Second-order bounds on the number of promoted electrons in H₂NO⁺

H₂NO⁺ is planar (yz), with N–O in that order along the twofold axis z. It has N–H = 1.06 Å, N–O = 1.17 Å and ∠HNO = 121°. Ĥ is the Coulomb Hamiltonian of 10 electrons (6 more are frozen) in 9 orbitals: 4a₁² 1b₂² 5a₁² 1b₁² 2b₂² of Hartree–Fock (RHF) in cc-pVDZ, and the 4 virtual combinations closest to the STO-3G space. Its rounded integrals define a finite-basis problem, not the continuum one. Energies are in Eh, with totals counted from E(RHF) = −130.081 Eh. The Fock levels are 4a₁ −1.393 (53% on N), 1b₂ −1.156 (55% on N), 5a₁ −1.083 (71% on O), 1b₁ −0.959 (55% on N), 2b₂ −0.842 (73% on O), 2b₁ −0.195 (54% on O), 6a₁ 0.111 (67% on H), 3b₂ 0.228 (62% on H) and 7a₁ 0.441 (52% on N). Percentages are uncertified weights of orbitals on sets of like atoms and, below, of vectors in excitations i → a of the RHF determinant (only the largest are listed).

ψ is the lowest of 1408 ¹A₁ states (in C₂v), and A is the number of promoted electrons, the total occupation of the orbitals that RHF leaves empty. Operators are projected on these states. Enclose ⟨A⟩ in ψ with a width quadratic in the error of the trial states φ: the normalized Møller–Plesset wavefunctions through a given order. A sharp floor under the second level may be used. Bounds are rounded outwards. Widths are taken from the printed bounds; other table entries, intermediate steps and diagnostics use unrounded values.

As exceptions, shares of the width and ratios quoted in the text come from the printed numbers. The bound s on the sine of φ's angle to ψ is rounded up.

The one-electron matrix of A has the rounded eigenvalues 0 (×5), 1 (×4). Filling the unrounded ones from either end with 5 pairs gives A₋ = 0 ≤ A ≤ A₊ = 8. The second ¹A₁ level (89% 2b₂² → 2b₁²), rounded down, is β = 0.253. A verified Cholesky factorization of Ĥ − β plus a rank-one term proves that only ψ lies below it (this step needs the whole matrix, and is not timed below). Let E and a be the means in φ, r = (Ĥ − E)φ, σ = ‖r‖ and f = (A − a)φ. By Temple and Eckart, the sine of φ's angle to ψ is at most s = σ/√(σ² + (β − E)²).

For x ⊥ φ, subtracting [Ĥ, |x⟩⟨φ| − |φ⟩⟨x|] from A leaves ⟨A⟩ unchanged since ψ is an eigenstate (the hypervirial theorem). In φ, the mean becomes a′ = a − 2⟨r, x⟩ and the spread ρ = ‖f − Kx‖, where K is Ĥ − E projected off φ. Splitting ψ along and across φ then puts ⟨A⟩ between a′ ∓ 2sρ + s²(A∓ − a′ ∓ 2σ‖x‖), and solving Kx ≈ f removes the term linear in s.

Order 4 has E = −0.1265 and σ = 0.01862, so s = 0.01862/√(0.01862² + 0.3795²) ≈ 0.0491. It has a = 0.1602, ‖f‖ = 0.5540 and ⟨r, f⟩ = −0.00295. On f, K has mean 1.5649 and root mean square 1.6981, so the best multiple is x = (1.5649/1.6981²) f = 0.543 f, with ρ = 0.5540×√(1 − (1.5649/1.6981)²) ≈ 0.215. With x minimizing ρ among m vectors f, Kf, …:
m | ms | ρ | ‖x‖ | a′ | 2sρ | lower | upper
0 | – | 0.554 | 0 | 0.1602 | 0.0543 | 0.10 | 0.24
1 | 9 | 0.215 | 0.301 | 0.1634 | 0.0211 | 0.141 | 0.204
2 | 29 | 0.116 | 0.399 | 0.1652 | 0.0113 | 0.153 | 0.196
4 | 51 | 0.0455 | 0.460 | 0.1660 | 0.00446 | 0.161 | 0.190
8 | 77 | 0.00879 | 0.480 | 0.1663 | 0.000861 | 0.164 | 0.187
16 | 110 | 0.000345 | 0.482 | 0.1663 | 3.38×10⁻⁵ | 0.165 | 0.186
32 | 180 | 1.07×10⁻⁷ | 0.482 | 0.1663 | 1.05×10⁻⁸ | 0.165 | 0.186

At m = 8 the bounds are 0.1663 − 0.000861 − 0.00240×(0.166 + 0.018) and 0.1663 + 0.000861 + 0.00240×(7.834 + 0.018). The two terms in ρ are then 7.5% of the width, against 78% at m = 0. The last x is 63% 1b₁² → 2b₁² and 6.5% RHF, and its largest contributions to a′ − a are 0.0017 (1b₁² → 2b₁²), 0.00029 (RHF) and 0.00025 (2b₂² → 3b₂²).

Diagonalization gives 0.16657, from which these errors are counted. Each row uses the first m within 15% of its best width (before clipping to A's range), and the last column divides its width by 0.167, the distance from RHF's 0 to the uncertified true 0.167 (A₋ or A₊ marks a bound no better than that):
φ | dimension | σ | s | error of a | of the last a′ | width at m = 0 | m used | lower | upper | relative width
RHF | 1 | 0.475 | 0.883 | −0.17 | −0.17 | 6.3 | 0 | A₋ | 6.3 | 38
order 1 | 73 | 0.170 | 0.424 | −0.076 | −0.024 | 1.9 | 2 | A₋ | 1.7 | 10
order 2 | 737 | 0.0705 | 0.184 | −0.035 | −0.0050 | 0.59 | 4 | 0.13 | 0.45 | 1.9
order 3 | 1357 | 0.0352 | 0.0925 | −0.015 | −0.0011 | 0.27 | 8 | 0.162 | 0.235 | 0.44
order 4 | 1408 | 0.0186 | 0.0491 | −0.0064 | −0.00027 | 0.14 | 8 | 0.164 | 0.187 | 0.14
order 6 | 1408 | 0.00600 | 0.0158 | −0.0011 | −1.5×10⁻⁵ | 0.039 | 16 | 0.1664 | 0.1686 | 0.013
order 8 | 1408 | 0.00231 | 0.00610 | −0.00019 | −1.1×10⁻⁶ | 0.015 | 16 | 0.16655 | 0.16687 | 0.0019

For RHF the commutator gains less than 15%. From order 1 to order 8, s falls 70-fold, the plain width 130-fold and the corrected one 5300-fold. Every other configuration has A ≥ 1, so the RHF determinant has a weight of at least 0.83313 in ψ. The largest changes of occupation from RHF are 5a₁ −0.023, 1b₁ −0.094, 2b₁ +0.100, 6a₁ +0.021 and 3b₂ +0.026 (uncertified).

Changing N–O from 1.17 Å, with new orbitals, order 8 gives:
N–O | RHF | range | s | m | ρ | a′ | lower | upper
1.00 Å | 0 | [0, 8] | 0.0013 | 16 | 9.2×10⁻⁵ | 0.117600 | 0.117599 | 0.117614
1.40 Å | 0 | [0, 8] | 0.027 | 16 | 0.00096 | 0.2892 | 0.2889 | 0.2948
1.60 Å | 0 | [0, 8] | 0.067 | 16 | 0.0022 | 0.447 | 0.444 | 0.482
1.90 Å | 0 | [0, 8] | 0.72 | 2 | 0.44 | 0.8 | A₋ | 5.5

So ⟨A⟩ rises at each step up to 1.60 Å.